Density-matrix bounds for FCSi⁻ as the Si–C bond stretches, (8e, 8o)

The model geometry is linear, with these bond lengths in Å: C–F 1.33; Si–C 1.65. From there Si–C is set to r = 1.4, 1.65, 2, 2.4, 2.8, 3.3 and 4.1 Å, the pieces moving rigidly. At each point H is the Coulomb Hamiltonian of 8 electrons in the 8 natural orbitals of a ¹A₁ CASSCF/def2-SVP solution, with 11 inner orbitals (7 a₁, 2 b₁, 2 b₂) kept full. This finite model is defined by its integrals in double precision, and its lower bounds say nothing about the continuum.

Orbitals at 1.65 Å (C2v labels; main atomic weights):
1 (a₁): σ(C–F); F 2p 70%, C 2p 15%
2 (a₁): σ(Si–C); Si 3p 40%, C 2s 39%
3 (b₁), 4 (b₂): π(Si–C); C 2p 53%, Si 3p 45%
5 (b₁), 6 (b₂): π*(Si–C); Si 3p 51%, C 2p 44%
7 (a₁): σ*(C–F, Si–C); C 2s 42%, Si 3p 29%
8 (a₁): σ*(C–F, Si–C); C 2p 48%, Si 3p 18%

E(r) is H's lowest singlet eigenvalue, in millihartree (mEh) from −425.907 hartree. The correlation energy will mean its depth below the restricted Hartree–Fock solution of H that is reached from Φ, the closed-shell determinant of these orbitals with most weight in that state. How do the lower bounds hold up along this path, and do MP2 or coupled cluster fall below them?

Energy bounds are rounded outwards (lower ones down, upper ones up), and MP2, CCSD and CCSD(T) energies towards E. The bounds' gaps, and the percentages that follow, come from the printed numbers.

⟨H⟩ is linear in the one- and two-electron density matrices (the moments), so its minimum under conditions that every state obeys is a lower bound, here certified in interval arithmetic. The minimizing moments are called the optimum. With annihilators a, occupations n = a†a and their total N, ⟨B†B⟩ ≥ 0 for any linear combination B of monomials aa (D), a†a† (Q) or a†a (G). For aaa (T1) or a†aa (T2), the three-electron terms cancel in ⟨B†B + BB†⟩ ≥ 0. The moments are spin-invariant, and obey the sum rules ⟨X(N − 8)⟩ = ⟨XS_z⟩ = 0 for X = 1 or a†a.

Full CI gives the trial state Ψ (¹A₁), which is numerically exact, so the gaps below are the lower bounds' own slack.
r | natural occupations | weight of Φ | correlation energy | E ≤
1.4 Å | 1.98 1.98 1.95 1.95 0.05 0.05 0.02 0.02 | 0.93 | 109 | −49.019
1.65 Å | 1.98 1.97 1.92 1.92 0.08 0.08 0.03 0.02 | 0.90 | 128 | −128.734
2 Å | 1.98 1.95 1.84 1.84 0.17 0.17 0.05 0.02 | 0.82 | 163 | −87.61
2.4 Å | 1.98 1.92 1.65 1.65 0.35 0.35 0.07 0.02 | 0.65 | 187 | −19.67
2.8 Å | 1.98 1.91 1.44 1.44 0.57 0.57 0.09 0.02 | 0.47 | 185 | 25.27
3.3 Å | 1.98 1.93 1.25 1.25 0.75 0.75 0.07 0.02 | 0.33 | 180 | 58.50
4.1 Å | 1.98 1.97 1.09 1.09 0.91 0.91 0.03 0.01 | 0.23 | 172 | 83.19

Lower bounds, with each gap as a share of the correlation energy:
r | DQ | DQG | DQG+T1 | DQG+T1+T2
1.4 Å | −598 (504%) | −61.24 (11%) | −52.96 (3.6%) | −49.584 (0.52%)
1.65 Å | −745 (481%) | −143.22 (11%) | −134.06 (4.2%) | −129.750 (0.79%)
2 Å | −862 (475%) | −106.60 (12%) | −95.98 (5.1%) | −89.87 (1.4%)
2.4 Å | −959 (502%) | −41.5 (12%) | −30.24 (5.7%) | −23.46 (2.0%)
2.8 Å | −1024 (567%) | 1.1 (13%) | 13.56 (6.3%) | 20.83 (2.4%)
3.3 Å | −1019 (599%) | 33.1 (14%) | 44.31 (7.9%) | 51.82 (3.7%)
4.1 Å | −684 (446%) | 55.6 (16%) | 61.0 (13%) | 65.11 (11%)
mean seconds | 0.1 | 0.2 | 0.5 | 2.8

Next is the DQG optimum, uncertified. An eigenvalue is the least value of a condition's mean square over B with coefficients of norm 1 (– if above −10⁻⁵).
r | DQG gap | largest difference from Ψ's occupations | T1 eigenvalue | T2 eigenvalue | gap closed by T1
1.4 Å | 12.221 | 0.0073 | −0.0078 | −0.0099 | 68%
1.65 Å | 14.486 | 0.011 | −0.0099 | −0.013 | 63%
2 Å | 18.99 | 0.012 | −0.017 | −0.021 | 56%
2.4 Å | 21.83 | 0.021 | −0.020 | −0.027 | 52%
2.8 Å | 24.17 | 0.031 | −0.030 | −0.045 | 52%
3.3 Å | 25.4 | 0.073 | −0.021 | −0.045 | 44%
4.1 Å | 27.59 | 0.055 | −0.040 | −0.097 | 20%

At 1.65 Å, Ψ has the leading weights |22220000⟩ 0.901, |22111100⟩ 0.022, |22022000⟩ 0.019 (digits are occupations of that point's natural orbitals, in order). The DQG optimum violates T1, for example on orbitals 1 [σ(C–F)], 2 [σ(Si–C)] and 7, 8 [σ*(C–F, Si–C)]. Take B₁ = a₈↑a₇↑a₁↑ and B₂ = a₈↑a₇↑a₂↑ (braces are anticommutators).
rounded mean of | Ψ | DQG
{B₁†, B₁} = n₁↑n₇↑n₈↑ + (1−n₁↑)(1−n₇↑)(1−n₈↑) = 1 − n₁↑ − n₇↑ − n₈↑ + n₁↑n₇↑ + n₁↑n₈↑ + n₇↑n₈↑ | 0.0007 | 0.0007
{B₂†, B₂} = n₂↑n₇↑n₈↑ + (1−n₂↑)(1−n₇↑)(1−n₈↑) | 0.0032 | 0.0004
{B₁†, B₂} = [n₇↑n₈↑ − (1−n₇↑)(1−n₈↑)]a†₁↑a₂↑ = −(1 − n₇↑ − n₈↑)a†₁↑a₂↑ | −0.0012 | −0.0032
In the last column the cross term's size exceeds the Cauchy–Schwarz limit √(0.0007×0.0004) = 0.0005. For B = B₁ + B₂, ⟨B†B + BB†⟩ = 0.0007 + 0.0004 − 2×0.0032 = −0.0053, against 0.0015 in Ψ. Alone, this 2×2 block gives E ≥ −142.90, closing 2.2% of the gap.

That optimum also violates T2, for example on orbitals 3, 4 [π(Si–C)] and 6 [π*(Si–C)]. Take B₁ = a†₃↑a₆↑a₄↑ and B₂ = a†₃↓a₆↓a₄↑.
rounded mean of | Ψ | DQG
{B₁†, B₁} = (1−n₃↑)n₄↑n₆↑ + n₃↑(1−n₄↑)(1−n₆↑) = n₃↑ − n₃↑n₄↑ − n₃↑n₆↑ + n₄↑n₆↑ | 0.0053 | 0.0053
{B₂†, B₂} = (1−n₃↓)n₄↑n₆↓ + n₃↓(1−n₄↑)(1−n₆↓) | 0.0098 | 0.0048
{B₁†, B₂} = −[n₄↑ + (1−n₄↑)]a†₃↓a†₆↑a₆↓a₃↑ = −a†₃↓a†₆↑a₆↓a₃↑ | −0.0037 | −0.0066
In the last column the cross term's size exceeds the Cauchy–Schwarz limit √(0.0053×0.0048) = 0.0050. For B = B₁ + B₂, ⟨B†B + BB†⟩ = 0.0053 + 0.0048 − 2×0.0066 = −0.0031, against 0.0077 in Ψ. Alone, this 2×2 block gives E ≥ −143.20, closing 0.1% of the gap.

At 4.1 Å, where the DQG gap is largest in mEh, Ψ has the leading weights |22111100⟩ 0.237, |22220000⟩ 0.231, |22022000⟩ 0.180. The DQG optimum violates T1, for example on orbitals 3, 4 [π(Si–C)] and 5, 6 [π*(Si–C)]. Take B₁ = a₆↓a₆↑a₅↑, B₂ = a₆↑a₄↓a₃↑ and B₃ = a₆↓a₄↑a₃↑.
rounded mean of | Ψ | DQG
{B₁†, B₁} = n₅↑n₆↑n₆↓ + (1−n₅↑)(1−n₆↑)(1−n₆↓) = 1 − n₅↑ − n₆↑ − n₆↓ + n₅↑n₆↑ + n₅↑n₆↓ + n₆↑n₆↓ | 0.382 | 0.367
{B₂†, B₂} = n₃↑n₄↓n₆↑ + (1−n₃↑)(1−n₄↓)(1−n₆↑) | 0.043 | 0.104
{B₃†, B₃} = n₃↑n₄↑n₆↓ + (1−n₃↑)(1−n₄↑)(1−n₆↓) | 0.040 | 0.022
{B₁†, B₂} = −[n₆↑ + (1−n₆↑)]a†₅↑a†₆↓a₄↓a₃↑ = −a†₅↑a†₆↓a₄↓a₃↑ | 0.125 | 0.197
{B₁†, B₃} = [n₆↓ + (1−n₆↓)]a†₅↑a†₆↑a₄↑a₃↑ = a†₅↑a†₆↑a₄↑a₃↑ | 0.121 | −0.087
{B₂†, B₃} = [n₃↑ + (1−n₃↑)]a†₄↓a†₆↑a₆↓a₄↑ = a†₄↓a†₆↑a₆↓a₄↑ | 0.041 | −0.008
For B = B₁ − B₂ + B₃, the last column gives ⟨B†B + BB†⟩ = 0.367 + 0.104 + 0.022 − 2×0.197 − 2×0.087 + 2×0.008 = −0.059, against 0.375 in Ψ. Alone, this 3×3 block gains next to nothing.

That optimum also violates T2, for example on orbitals 3, 4 [π(Si–C)] and 5, 6 [π*(Si–C)]. Take B₁ = a†₃↓a₆↓a₆↑, B₂ = a†₅↓a₆↓a₄↑ and B₃ = a†₅↓a₆↑a₄↓.
rounded mean of | Ψ | DQG
{B₁†, B₁} = (1−n₃↓)n₆↑n₆↓ + n₃↓(1−n₆↑)(1−n₆↓) = n₃↓ − n₃↓n₆↑ − n₃↓n₆↓ + n₆↑n₆↓ | 0.382 | 0.364
{B₂†, B₂} = n₄↑(1−n₅↓)n₆↓ + (1−n₄↑)n₅↓(1−n₆↓) | 0.043 | 0.100
{B₃†, B₃} = n₄↓(1−n₅↓)n₆↑ + (1−n₄↓)n₅↓(1−n₆↑) | 0.040 | 0.023
{B₁†, B₂} = −[n₆↓ + (1−n₆↓)]a†₅↓a†₆↑a₄↑a₃↓ = −a†₅↓a†₆↑a₄↑a₃↓ | 0.125 | 0.197
{B₁†, B₃} = [n₆↑ + (1−n₆↑)]a†₅↓a†₆↓a₄↓a₃↓ = a†₅↓a†₆↓a₄↓a₃↓ | 0.121 | −0.087
{B₂†, B₃} = [(1−n₅↓) + n₅↓]a†₄↑a†₆↓a₆↑a₄↓ = a†₄↑a†₆↓a₆↑a₄↓ | 0.041 | −0.008
For B = B₁ − B₂ + B₃, the last column gives ⟨B†B + BB†⟩ = 0.364 + 0.100 + 0.023 − 2×0.197 − 2×0.087 + 2×0.008 = −0.065, against 0.375 in Ψ. Alone, this 3×3 block gains next to nothing.

MP2, CCSD (iterated from the CISD amplitudes) and CCSD(T) are floating-point values for the same H, on the restricted Hartree–Fock solution that Φ relaxes to. A value below a lower bound is marked with the first rung that shows it. A – means that the method was not run, the reference being too poor, or did not converge. Unmarked values lie above E.
r | HOMO–LUMO gap (hartree) | MP2 | CCSD | CCSD(T)
1.4 Å | 0.68 | −37.6 | −47.87 | −48.21
1.65 Å | 0.54 | −117.9 | −126.7 | −127.18
2 Å | 0.39 | −80.2 | −83.1 | −84.3
2.4 Å | 0.28 | 86.3 | −11.4 | −52.2 < DQG
2.8 Å | 0.25 | 154.9 | 37.8 | −67.8 < DQG
3.3 Å | 0.20 | 192.6 | – | –
4.1 Å | 0.15 | 220.7 | – | –
CCSD(T) is below this H's exact energy at 2.4 Å and 2.8 Å, at 2.8 Å by at least 20.83 − (−67.8) = 88.63 mEh (48% of the correlation energy).

One point's lower bound and another's upper bound enclose E(4.1 Å) − E(1.65 Å), which the trial energies put at 211.924.
conditions | at least | at most | width over that
DQG | 55.6 − (−128.734) = 184.334 | 83.19 − (−143.22) = 226.41 | 20%
DQG+T1 | 61.0 − (−128.734) = 189.734 | 83.19 − (−134.06) = 217.25 | 13%
DQG+T1+T2 | 65.11 − (−128.734) = 193.844 | 83.19 − (−129.750) = 212.94 | 9.0%
DQG proves that 1.65 Å is the lowest of these points in this orbital space, whereas DQ cannot rule out 1.4 Å, 2 Å, 2.4 Å, 2.8 Å, 3.3 Å or 4.1 Å.